The one-dimensional exponential model of B⁺

Four electrons on a continuous line repel by w(r) = exp(−r/2), in atomic units. A nucleus of charge 5 attracts each with v(x) = −5 exp(−|x|/2). E is the lowest singlet, and E′ the second singlet.

Bounds, including those on v, orbital energies and Onsager's cost, are rounded outwards (lower ones down, upper ones up). Gaps and the percentage recovered come from the printed numbers.

Cutting the line at ±16 with Neumann conditions can only lower E, and v ≥ −0.002 outside. With one, two, three or four electrons out there, their repulsion dropped and the rest bounded as below, the energy is at least −7.747 − 0.002 = −7.749, −6.596 − 2 × 0.002 = −6.600, −3.667 − 3 × 0.002 = −3.673 or −4 × 0.002 = −0.008. So a lower bound for |x| < 16 holds on the whole line, up to −7.749.

At the nucleus, v(0) = −5. Inside the cuts, orbitals 1 to 5 have energies of at least −3.667, −2.192, −1.430, −0.861, −0.494. Dropping w gives E ≥ −2 × 3.667 − 2 × 2.192 = −11.718.

Onsager: w is positive definite, so the four electrons with countercharge 2.5 at 0 have energy ≥ 0, self-terms included. In place of their repulsion, v becomes −2.5 exp(−|x|/2), at a cost of ½(4 + 2.5²)w(0) ≤ 5.125. The new levels inside the cuts give E ≥ −2 × 1.685 − 2 × 0.829 − 5.125 = −10.153, recovering 47% of w's effect (about 3.30).

A preliminary trial state gives E ≤ −8.41. Bazley's inequality w ≥ P[P(w + c)⁻¹P]⁻¹P − c holds for any projection P and shift c > 0. If P keeps the orbital products with energy under the cutoff −8.41 + 6c, all others stay at or above −8.41, and a finite matrix gives the bound. Projected singly, the pairs in the orbitals (1,1,2,2), even or odd under exchange, would trade means for harmonic means:
pair | number | ⟨w⟩ | 1/⟨1/(w + 0.1)⟩ − 0.1
(1,1) even | 1 | 0.747 | 0.709
(1,2) odd | 3 | 0.589 − 0.082 ≈ 0.507 | 0.466
(1,2) even | 1 | 0.589 + 0.082 ≈ 0.671 | 0.611
(2,2) even | 1 | 0.553 | 0.448
First order is about −11.718 + 0.747 + 3 × 0.507 + 0.671 + 0.553 ≈ −8.226. The cutoff −7.81 keeps 66 singlets and gives −8.447. The best trial state's main configurations in the first eight orbitals have these uncertified weights.
orbitals | energy | in that matrix's lowest state | in the best trial state
(1,1,2,2) | −2 × 3.667 − 2 × 2.192 = −11.718 | 0.8329 | 0.8244
(1,1,2,4) | −2 × 3.667 − 2.192 − 0.861 = −10.387 | 0.1314 | 0.1370
(1,1,3,3) | −2 × 3.667 − 2 × 1.430 = −10.194 | 0.0211 | 0.0216
(1,2,2,3) | −3.667 − 2 × 2.192 − 1.430 = −9.481 | 0.0118 | 0.0134
(1,1,4,4) | −2 × 3.667 − 2 × 0.861 = −9.056 | 0.0016 | 0.0019
(1,1,3,5) | −2 × 3.667 − 1.430 − 0.494 = −9.258 | 0.0004 | 0.0004
(1,2,3,4) | −3.667 − 2.192 − 1.430 − 0.861 = −8.150 | 0.0003 | 0.0004
all others | – | 0.0005 | 0.0009

Rayleigh–Ritz with walls at ±16 gives upper bounds, and gaps are relative to w's effect, 3.30.
c | cutoff | Neumann states | lower | upper | gap | time
0.1 | −7.81 | 66 | −8.447 | −8.413 | 1.0% | 0.15 s
0.3 | −6.61 | 209 | −8.429 | −8.414 | 0.45% | 0.27 s
0.7 | −4.21 | 1203 | −8.4201 | −8.4155 | 0.14% | 1.8 s
With fewer states, Neumann cuts at ±2 give −8.788 inside but only −10.321 outside, and walls there give −7.426. Neumann cuts at ±5 give −8.422 inside and −8.155 outside, and walls there give −8.412. Altogether −8.4201 ≤ E ≤ −8.4155.

The same method encloses the other state.
state | bound without w (inside the cuts) | main orbitals and weight | lower | upper | minus E
second singlet | −10.956 | (1,1,2,3), 56% | −7.9368 | −7.9295 | [0.4787, 0.4906]

Heavier nuclei give:
nuclear charge | E | E′ − E
6 | [−11.0836, −11.0780] | [0.6585, 0.6726]
7 | [−13.8443, −13.8378] | [0.8168, 0.8291]
9 | [−19.5655, −19.5608] | [1.0952, 1.1041]